Consistent marginals for the spin-½ XYZ chain with off-diagonal exchange

Each site n ∈ ℤ has a spin Sₙ of length ½ (ħ = 1), and

H = Σₙ [SˣₙSˣₙ₊₁ + 0.25 (SʸₙSʸₙ₊₁ + SᶻₙSˣₙ₊₁ + SˣₙSᶻₙ₊₁) − 0.5 SᶻₙSᶻₙ₊₁].

Bound the ground-state energy per site, e, by requiring a cluster's density matrix to look translation invariant.

Gaps and percentages come from the printed, rounded numbers, unless stated otherwise.

On S₁…S₄, sharing each term equally among its copies gives

K = (1/3) (Sˣ₁Sˣ₂ + Sˣ₂Sˣ₃ + Sˣ₃Sˣ₄) + (1/12) (Sʸ₁Sʸ₂ + Sʸ₂Sʸ₃ + Sʸ₃Sʸ₄ + Sᶻ₁Sˣ₂ + Sˣ₁Sᶻ₂ + Sᶻ₂Sˣ₃ + Sˣ₂Sᶻ₃ + Sᶻ₃Sˣ₄ + Sˣ₃Sᶻ₄) − (1/6) (Sᶻ₁Sᶻ₂ + Sᶻ₂Sᶻ₃ + Sᶻ₃Sᶻ₄),

whose translates add up to H. The lowest of the 16 levels of K is −0.27560. So e ≥ −0.27560 (bounds are verified and rounded outwards). Averaged over translations, the true state has the same reduced density matrix (marginal) on S₁S₂S₃ and S₂S₃S₄, and minimizing ⟨K⟩ under that condition raises the bound to −0.27139. To see what matters, each row below requires one more operator to have the same mean on all its copies in the cluster. Each was picked for its gain and simplicity, from up to 13 tried at that step.

operator | copies' means in the previous optimal density matrix | e ≥ | part of the full gain so far
SʸₙSʸₙ₊₁ | 0.12, 0.03, 0.12 | −0.27139 | 100%

The multipliers of these conditions add terms that cancel between translates. Rounded, they give the certificate

K′ = 0.34 Sˣ₁Sˣ₂ + 0.32 Sˣ₂Sˣ₃ + 0.34 Sˣ₃Sˣ₄ + 0.12 Sʸ₁Sʸ₂ + 0.01 Sʸ₂Sʸ₃ + 0.12 Sʸ₃Sʸ₄ − 0.16 Sᶻ₁Sᶻ₂ − 0.18 Sᶻ₂Sᶻ₃ − 0.16 Sᶻ₃Sᶻ₄ + 0.08 (Sᶻ₁Sˣ₂ + Sˣ₁Sᶻ₂) + 0.09 (Sᶻ₂Sˣ₃ + Sˣ₂Sᶻ₃) + 0.08 (Sᶻ₃Sˣ₄ + Sˣ₃Sᶻ₄).

The lowest of the 16 levels of K′ is −0.27143. So e ≥ −0.27143. The last row's −0.27139 uses the multipliers before rounding, in a separate certificate.

On S₁…S₅, equal shares give −0.26845, and equal marginals on S₁…S₄ and S₂…S₅ give −0.26650.

operator | copies' means in the previous optimal density matrix | e ≥ | part of the full gain so far | lost if only this row is dropped (from unrounded values)
SʸₙSʸₙ₊₁ | 0.072, 0.037, 0.037, 0.072 | −0.26751 | 48% | 0.2%
SˣₙSˣₙ₊₁ | −0.236, −0.232, −0.232, −0.236 | −0.26725 | 62% | 51%
SᶻₙSˣₙ₊₁ + SˣₙSᶻₙ₊₁ | −0.105, −0.083, −0.083, −0.105 | −0.26651 | 99.5% | 38%

Rounded, the multipliers of these conditions give

K″ = 0.09 Sˣ₁Sˣ₂ + 0.41 Sˣ₂Sˣ₃ + 0.41 Sˣ₃Sˣ₄ + 0.09 Sˣ₄Sˣ₅ + 0.06 Sʸ₁Sʸ₂ + 0.065 Sʸ₂Sʸ₃ + 0.065 Sʸ₃Sʸ₄ + 0.06 Sʸ₄Sʸ₅ − 0.12 Sᶻ₁Sᶻ₂ − 0.13 Sᶻ₂Sᶻ₃ − 0.13 Sᶻ₃Sᶻ₄ − 0.12 Sᶻ₄Sᶻ₅ + 0.04 (Sᶻ₁Sˣ₂ + Sˣ₁Sᶻ₂) + 0.085 (Sᶻ₂Sˣ₃ + Sˣ₂Sᶻ₃) + 0.085 (Sᶻ₃Sˣ₄ + Sˣ₃Sᶻ₄) + 0.04 (Sᶻ₄Sˣ₅ + Sˣ₄Sᶻ₅).

The lowest of the 32 levels of K″ is −0.266602. So e ≥ −0.26661. The last row's −0.26651 uses the multipliers before rounding, and the full −0.26650 uses all the conditions, in separate certificates.

Matrix-product states of bond dimension χ give e ≤ −0.26556 (χ = 2) and −0.26559 (χ = 4 to 32). The best product state found has −0.26014, so the correlation energy is about 0.00545. The table's three lower bounds impose no condition, equal means for the terms of H, and equal marginals. The gap from the third to −0.26559 is given relative to the correlation energy.

cluster | states | no condition | terms of H | marginals | gap | time
S₁S₂ | 4 | −0.333 | −0.333 | −0.333 | 12× | 0.4 s
S₁S₂S₃ | 8 | −0.27139 | −0.27139 | −0.27139 | 106% | 0.01 s
S₁…S₄ | 16 | −0.27560 | −0.27139 | −0.27139 | 106% | 0.02 s
S₁…S₅ | 32 | −0.26845 | −0.26650 | −0.26650 | 17% | 0.03 s
S₁…S₆ | 64 | −0.2691 | −0.26650 | −0.26650 | 17% | 0.1 s
S₁…S₇ | 128 | −0.2675 | −0.26578 | −0.26577 | 3.3% | 2 s

Hence −0.26577 ≤ e ≤ −0.26559. The lower bound comes from the marginals on S₁…S₇, by a separate certificate that is not printed. On S₁…S₇, operators outside H close 5% of the gap left at −0.26578.

uncertified mean | optimum on 4 spins | on 7 | trial state
SˣₙSˣₙ₊₁ | −0.229 | −0.236 | −0.237
SʸₙSʸₙ₊₁ | 0.069 | 0.038 | 0.036
SᶻₙSᶻₙ₊₁ | 0.070 | 0.034 | 0.031
SᶻₙSˣₙ₊₁ + SˣₙSᶻₙ₊₁ | −0.100 | −0.090 | −0.089

The optimum has entropy under 0.01 bits on S₁…S₄ but 1.00 on S₁S₂S₃, a drop that no translation-invariant state can have. On S₁…S₇ the drop is 0.082 bits.

With coefficient g on O = SᶻₙSˣₙ₊₁ + SˣₙSᶻₙ₊₁, equal marginals within S₁…S₆ and freshly optimized trial states with χ ≤ 16 give:

g | e ≥ | e ≤ | product state | gap | ⟨O⟩ at the optimum | in the trial state
0.125 | −0.25779 | −0.25709 | −0.25259 | 16% | −0.047 | −0.046
0.25 | −0.26650 | −0.26559 | −0.26014 | 17% | −0.092 | −0.089
0.375 | −0.2805 | −0.2792 | −0.2721 | 18% | −0.132 | −0.128
0.5 | −0.2992 | −0.2972 | −0.2878 | 21% | −0.166 | −0.160
0.75 | −0.3477 | −0.3438 | −0.3277 | 24% | −0.218 | −0.209